Cutting a hexagonal antiprism into fragments: lower bounds in the extended Hubbard model

The 12 sites have one orbital each, and the 24 bonds are 1–2–…–12, 1–3, 1–11, 1–12, 2–4, 2–12, 3–5, 4–6, 5–7, 6–8, 7–9, 8–10, 9–11 and 10–12. The Hamiltonian is H = −t Σ hᵢⱼ + U Σ nᵢ↑nᵢ↓ + V Σ (nᵢ − 1)(nⱼ − 1), where hᵢⱼ = Σσ (c†ᵢσ cⱼσ + h.c.) hops along a bond. Here t = 1, U = 4 and V = 1 on the bonds, so energies are in units of t.

We bound E₀, the lowest energy of this finite lattice model with 14 electrons, using interacting pieces of at most five sites.

Bounds are rounded outwards (lower ones down, upper ones up, after a tiny safety margin that can shift even round values). Gaps and percentages come from the printed numbers.

From above, the best determinant found, which breaks spin symmetry with |n↑ − n↓| up to 0.57, gives −3.035 and a Lanczos vector of spin 1 over 627,264 determinants gives E₀ ≤ −4.507, with a hopping energy of −15.8. For a lower bound, put xᵢ = nᵢ − 1 and qᵢ = xᵢ²/2. Since Σxᵢ = 2, the on-site terms equal 4Σqᵢ + 4, and any multiple μ(Σxᵢ − 2) can be subtracted. If H is cut into pieces, E₀ is at least the sum of their lowest eigenvalues, each taken over all electron numbers N and spins S (Anderson's bound).

Start with the stars (a site and its neighbours). Each term is shared equally among those of the 12 pieces that contain it. Here μ = 0.6, which leaves a constant of 5.2. Like pieces share a row.

piece | how many | N, S | energy ≥
−0.25(h₁₂ + h₂₃ + h₃₄ + h₄₅) − (1/3)(h₁₃ + h₂₄ + h₃₅) + 0.8(q₁ + q₂ + q₃ + q₄ + q₅) − 0.12(x₁ + x₂ + x₃ + x₄ + x₅) + 0.25(x₁x₂ + x₂x₃ + x₃x₄ + x₄x₅) + (1/3)(x₁x₃ + x₂x₄ + x₃x₅) | 12 | 5, 1/2 | −1.329

So E₀ ≥ 5.2 − 12×1.329 = −10.748. The pieces' ground states disagree: ⟨h₁₂⟩ is 0.53 in {1, 2, 3, 4, 12} but 1.11 in {1, 2, 10, 11, 12} (the symmetry-averaged trial state has 0.57), and ⟨q₁⟩ is 0.182 in {1, 2, 3, 4, 5} but 0.220 in {1, 2, 3, 11, 12} (the trial state has 0.174). Moving a little of a term to the piece where it contributes the higher energy raises the sum.

The next table tunes the shares, then adds a free-electron piece that spans the whole graph (its minimum is −Σ|one-electron levels|), and then lets overlapping pieces trade terms Sᵢ·Sⱼ, xᵢxⱼ and longer hops that cancel in the sum. Each entry has its own tuned μ.

pieces | how many | sites in each | equal | tuned | free piece | trades | gap/hopping energy | seconds
bonds | 24 | 2 | −32.01 | −32.01 | −9.47 | −9.47 | 31% | 0.1
stars | 12 | 5 | −10.65 | −8.78 | −7.49 | −6.88 | 15% | 0.8
connected triples | 48 | 3 | −21.37 | −11.66 | −8.65 | −8.65 | 26% | 0.8
triangles | 12 | 3 | −15.64 | −11.80 | −8.65 | −8.65 | 26% | 0.2
connected sets of four | 96 | 4 | −18.58 | −10.00 | −8.02 | −7.92 | 22% | 3.6
fused triangles (joined in pairs where they share a bond) | 12 | 4 | −11.22 | −10.73 | −8.02 | −7.95 | 22% | 0.3

For the stars, the three steps remove 30%, 21% and 10% of the equal shares' gap.

Here is a whole certificate on the stars, with the shares from the column “trades” rounded. Here μ = 1.93, which leaves a constant of 7.86. Copies are images under the symmetries of H. A piece's slack is its mean in the symmetry-averaged trial state less its bound.

piece | copies | N, S | energy ≥ | slack
−0.14(h₁₂ + h₄₅) − 0.24(h₁₃ + h₃₅) − 0.1(h₁₄ + h₁₅ + h₂₅) − 0.31(h₂₃ + h₃₄) − 0.19h₂₄ + 0.19(q₁ + q₅) + 0.4(q₂ + q₄) + 2.82q₃ − 0.21(x₁ + x₅) − 0.29(x₂ + x₄) − 1.18x₃ + 0.05(x₁x₂ + x₄x₅) + 0.48(x₁x₃ + x₃x₅) + 0.45(x₂x₃ + x₃x₄) + 0.04x₂x₄ − 0.02(S₁·S₂ + S₄·S₅) + 0.02(S₂·S₃ + S₃·S₄) | 12 | 5, 3/2 | −0.792 | 0.142
−0.1(h₁₂ + h₁,₁₂ + h₂₃ + h₃₄ + h₄₅ + h₅₆ + h₆₇ + h₇₈ + h₈₉ + h₉,₁₀ + h₁₀,₁₁ + h₁₁,₁₂) − 0.33(h₁₃ + h₁,₁₁ + h₂₄ + h₂,₁₂ + h₃₅ + h₄₆ + h₅₇ + h₆₈ + h₇₉ + h₈,₁₀ + h₉,₁₁ + h₁₀,₁₂) + 0.2(h₁₄ + h₁,₁₀ + h₂₅ + h₂,₁₁ + h₃₆ + h₃,₁₂ + h₄₇ + h₅₈ + h₆₉ + h₇,₁₀ + h₈,₁₁ + h₉,₁₂) + 0.1(h₁₅ + h₁₉ + h₂₆ + h₂,₁₀ + h₃₇ + h₃,₁₁ + h₄₈ + h₄,₁₂ + h₅₉ + h₆,₁₀ + h₇,₁₁ + h₈,₁₂) + 0.25(x₁ + x₂ + x₃ + x₄ + x₅ + x₆ + x₇ + x₈ + x₉ + x₁₀ + x₁₁ + x₁₂) | 1 | free | −5.361 | 0.799

So E₀ ≥ 7.86 − 12×0.792 − 5.361 = −7.005. The slacks of all copies add up to 2.503, which is this certificate's gap up to rounding, and 68% of that lies in the piece on {1, 2, 3, 4, 5} and its images. The best entry in the table of all the cuts gives −6.88 ≤ E₀ ≤ −4.507.